Beyond T2 with three-electron density matrices: cyclobutanone (C₄H₆O) with C1–C2 and C1–C4 at 1.8 Å, (8e, 8o)

The model geometry is C2v, with these bond lengths in Å: C1–O 1.20; C1–C2, C1–C4 1.51; C2–C3, C3–C4 1.54; C2–H1, C2–H2, C4–H5, C4–H6 1.09; C3–H3, C3–H4 1.09. Angles: C4–C3–C2 90°, H3–C3–C2 114°, H1–C2–C3 116°. Dihedrals: H1–C2–C3–C4 116°, C4–C3–C2–C1 0°, O–C1–C2–C3 180°, H3–C3–C2–C1 about 116°. From there C1–C2 and C1–C4 are set to 1.8 Å, with the other exactly given coordinates fixed. H is the Coulomb Hamiltonian of 8 electrons in the 8 natural orbitals of a ¹A₁ CASSCF/6-31G solution, with 15 inner orbitals (8 a₁, 1 a₂, 2 b₁, 4 b₂) kept full. This finite model is defined by its integrals in double precision, and its lower bounds say nothing about the continuum.

Orbitals (C2v labels; main atomic weights):
1 (a₁): σ(C1–O); O 2p 65%, C1 2s 21%
2 (a₁): σ(C1–C2, C1–C4); C2/C4 2p 38%, C1 2s 29%, C1 2p 27%
3 (b₂): σ(C1–C2, C1–C4); C2/C4 2p 46%, C1 2p 42%
4 (b₁): π(C1–O); O 2p 65%, C1 2p 35%
5 (b₁): π*(C1–O); C1 2p 63%, O 2p 34%
6 (a₁): σ*(C1–C2, C1–C4); C2/C4 2p 45%, C1 2s 37%
7 (b₂): σ*(C1–C2, C1–C4); C1 2p 48%, C2/C4 2p 32%
8 (a₁): σ*(C1–O); C1 2p 43%, O 2p 20%, non-valence 11%

The determinant Φ with occupations |22220000⟩ lies at −229.6145 hartree. E is H's lowest singlet eigenvalue, in millihartree (mEh) from there, and −E will be called the correlation energy. How much of the gap that the two-electron conditions leave do the four three-electron conditions close, and which of them matter?

Energy bounds are rounded outwards (lower ones down, upper ones up). The gaps and percentages that follow come from the printed numbers, except the last sentence's shares, which are rounded to add up to 100%.

⟨H⟩ is linear in the one- and two-electron density matrices (the moments), so its minimum under conditions that every state obeys is a lower bound, here certified in interval arithmetic. The minimizing moments are called the optimum. With annihilators a, occupations n = a†a and their total N, ⟨B†B⟩ ≥ 0 for any linear combination B of monomials aa (D), a†a† (Q) or a†a (G). For aaa (T1) or a†aa (T2), the three-electron terms cancel in ⟨B†B + BB†⟩ ≥ 0. The moments are spin-invariant, and obey the sum rules ⟨X(N − 8)⟩ = ⟨XS_z⟩ = 0 for X = 1 or a†a.

Full CI (492 ¹A₁ functions) gives a state Ψ with the leading weights |22220000⟩ 0.906, |22202000⟩ 0.025, |21120110⟩ 0.018, |22020020⟩ 0.011, |12211001⟩ 0.0072, |22020200⟩ 0.0067. Ψ proves E ≤ −140.8027 and is numerically exact, so a lower bound's gap to that is its own slack. With two-electron moments alone:
conditions | E ≥ | gap | gap over −E | seconds
DQG | −163.1 | 22.2973 | 16% | 0.2
DQG+T1 | −146.88 | 6.0773 | 4.3% | 0.4
DQG+T1+T2 | −141.530 | 0.7273 | 0.52% | 2.2

T1 and T2 each ask only that a sum of two squares be positive. With three-electron moments as further unknowns, each square can be held positive alone: ⟨B†B⟩ ≥ 0 for B of type aaa (D3) and a†a†a† (Q3), which add up to T1, and a†aa (E3) and a†a†a (F3), which add up to T2. The sum rules, now also with X = a†a†aa, tie the 56 electron triples to the 28 pairs. The unknowns grow from 352 to 4,488, and the new conditions are matrices of these sizes, by spatial symmetry.
operators | a₁ | a₂ | b₁ | b₂
D3, Q3, spin 1/2 | 52 | 32 | 42 | 42
D3, Q3, spin 3/2 | 12 | 16 | 14 | 14
E3, F3, spin 1/2 | 160 | 96 | 128 | 128
E3, F3, spin 3/2 | 64 | 48 | 56 | 56

Each line below adds some of them to DQG+T1+T2. An eigenvalue is the least value of a condition's mean square over B with coefficients of norm 1, and the last column has those below −10⁻⁵ of the conditions left out, at the optimum found. That optimum is uncertified. Its three-electron moments do not enter ⟨H⟩ and need not be unique, so one violated inequality can sometimes be mended at no cost, even where the whole condition cannot.
added | E ≥ | gap over −E | share of the DQG+T1+T2 gap closed | seconds | eigenvalues
D3 and Q3 | −141.528 | 0.52% | 0.3% | 67 | E3 −0.0030, F3 −0.0032
E3 | −141.089 | 0.20% | 61% | 64 | D3 −0.00005, Q3 −0.00087, F3 −0.0016
F3 | −141.105 | 0.21% | 58% | 64 | D3 −0.0016, Q3 −0.00002, E3 −0.0024
E3 and F3 | −140.8912 | 0.063% | 88% | 73 | D3 −0.00005, Q3 −0.00003
all four | −140.8886 | 0.061% | 88% | 76 | –

With D3 and Q3, the optimum violates F3, for example on orbitals 3 [σ(C1–C2, C1–C4)], 4 [π(C1–O)] and 5 [π*(C1–O)]. Take B₁ = a†₃↑a†₅↓a₄↓ and B₂ = a†₃↑a†₄↑a₅↑.
rounded mean of | Ψ | optimum
B₁†B₁ = (1−n₃↑)n₄↓(1−n₅↓) = n₄↓ − n₃↑n₄↓ − n₄↓n₅↓ + n₃↑n₄↓n₅↓ | 0.02842 | 0.02866
B₂†B₂ = (1−n₃↑)(1−n₄↑)n₅↑ | 0.00105 | 0.00070
B₁†B₂ = (1−n₃↑)a†₄↑a†₄↓a₅↓a₅↑ | −0.00478 | −0.00524
In the last column the cross term's size exceeds the Cauchy–Schwarz limit √(0.02866×0.00070) = 0.00448. For B = B₁ + 5B₂, ⟨B†B⟩ = 0.02866 + 25×0.00070 − 10×0.00524 = −0.00624, against 0.00687 in Ψ. T2 lets this pass, because the optimum's ⟨BB†⟩ is about 22, which makes up for it. Imposing this 2×2 block alone gains next to nothing.

With E3, the optimum violates F3, for example on orbitals 1 [σ(C1–O)], 2, 3 [σ(C1–C2, C1–C4)] and 4 [π(C1–O)]. Take B₁ = a†₁↑a†₄↑a₄↓, B₂ = a†₂↑a†₄↑a₄↓ and B₃ = a†₁↑a†₃↑a₃↓.
rounded mean of | Ψ | optimum
B₁†B₁ = (1−n₁↑)(1−n₄↑)n₄↓ = n₄↓ − n₁↑n₄↓ − n₄↑n₄↓ + n₁↑n₄↑n₄↓ | 0.00138 | 0.00145
B₂†B₂ = (1−n₂↑)(1−n₄↑)n₄↓ | 0.00062 | 0.00051
B₃†B₃ = (1−n₁↑)(1−n₃↑)n₃↓ | 0.00012 | 0.00002
B₁†B₂ = −(1−n₄↑)n₄↓a†₂↑a₁↑ | −0.00079 | −0.00084
B₁†B₃ = (1−n₁↑)a†₃↑a†₄↓a₄↑a₃↓ | 0.00000 | 0.00003
B₂†B₃ = a†₄↓a₄↑a₂↑a†₁↑a†₃↑a₃↓ = −a†₁↑a†₃↑a†₄↓a₄↑a₃↓a₂↑ | 0.00000 | 0.00019
For B = B₁ + 2B₂ − 2B₃, the last column gives ⟨B†B⟩ = 0.00145 + 4×0.00051 + 4×0.00002 − 4×0.00084 − 4×0.00003 − 8×0.00019 = −0.00143, against 0.00118 in Ψ. T2 lets this pass, because the optimum's ⟨BB†⟩ is about 0.076, which makes up for it. Imposing this 3×3 block alone gains next to nothing.

With F3, the optimum violates E3, for example on orbitals 5 [π*(C1–O)], 6, 7 [σ*(C1–C2, C1–C4)] and 8 [σ*(C1–O)]. Take B₁ = a†₇↓a₈↑a₅↑, B₂ = a†₇↓a₆↑a₅↑ and B₃ = a†₅↓a₈↑a₇↑.
rounded mean of | Ψ | optimum
B₁†B₁ = n₅↑(1−n₇↓)n₈↑ = n₅↑n₈↑ − n₅↑n₇↓n₈↑ | 0.00190 | 0.00207
B₂†B₂ = n₅↑n₆↑(1−n₇↓) | 0.00100 | 0.00075
B₃†B₃ = (1−n₅↓)n₇↑n₈↑ | 0.00018 | 0.00017
B₁†B₂ = n₅↑(1−n₇↓)a†₈↑a₆↑ | −0.00081 | −0.00093
B₁†B₃ = −n₈↑a†₅↑a†₅↓a₇↓a₇↑ | −0.00001 | 0.00052
B₂†B₃ = a†₅↑a†₆↑a₇↓a†₅↓a₈↑a₇↑ = −a†₅↑a†₅↓a†₆↑a₈↑a₇↓a₇↑ | 0.00001 | 0.00031
For B = B₁ + B₂ − 2B₃, the last column gives ⟨B†B⟩ = 0.00207 + 0.00075 + 4×0.00017 − 2×0.00093 − 4×0.00052 − 4×0.00031 = −0.00168, against 0.00200 in Ψ. T2 lets this pass, because the optimum's ⟨BB†⟩ is about 0.17, which makes up for it. Imposing this 3×3 block alone gains next to nothing.

The optima can be compared with Ψ. In this selection, n with no arrow counts both spins, and S is an orbital's spin.
rounded mean of | Ψ | all four | DQG+T1+T2 | DQG
n₁ | 1.977 | 1.977 | 1.977 | 1.969
n₂ | 1.959 | 1.959 | 1.959 | 1.951
n₃ | 1.940 | 1.940 | 1.939 | 1.935
n₄ | 1.928 | 1.928 | 1.928 | 1.917
n₅ | 0.073 | 0.073 | 0.074 | 0.084
n₆ | 0.054 | 0.054 | 0.055 | 0.060
n₇ | 0.048 | 0.048 | 0.049 | 0.058
n₈ | 0.021 | 0.021 | 0.021 | 0.026
a†₅↑a†₅↓a₄↓a₄↑ | −0.161 | −0.161 | −0.161 | −0.166
a†₇↑a†₇↓a₃↓a₃↑ | −0.107 | −0.107 | −0.108 | −0.114
a†₆↑a†₆↓a₃↓a₃↑ | −0.082 | −0.082 | −0.082 | −0.097
S₂·S₃ | −0.012 | −0.012 | −0.013 | −0.014
S₄·S₅ | −0.008 | −0.008 | −0.007 | −0.007

So −140.8886 ≤ E ≤ −140.8027. The three-electron conditions divide the gap by about 0.7273/0.0859 = 8.5, for 35 times the run time. What is left is the sum of the certificate's squares in Ψ. In the one found, before rounding, F3 holds 48%, E3 holds 47%, Q3 holds 3% and the others 2%.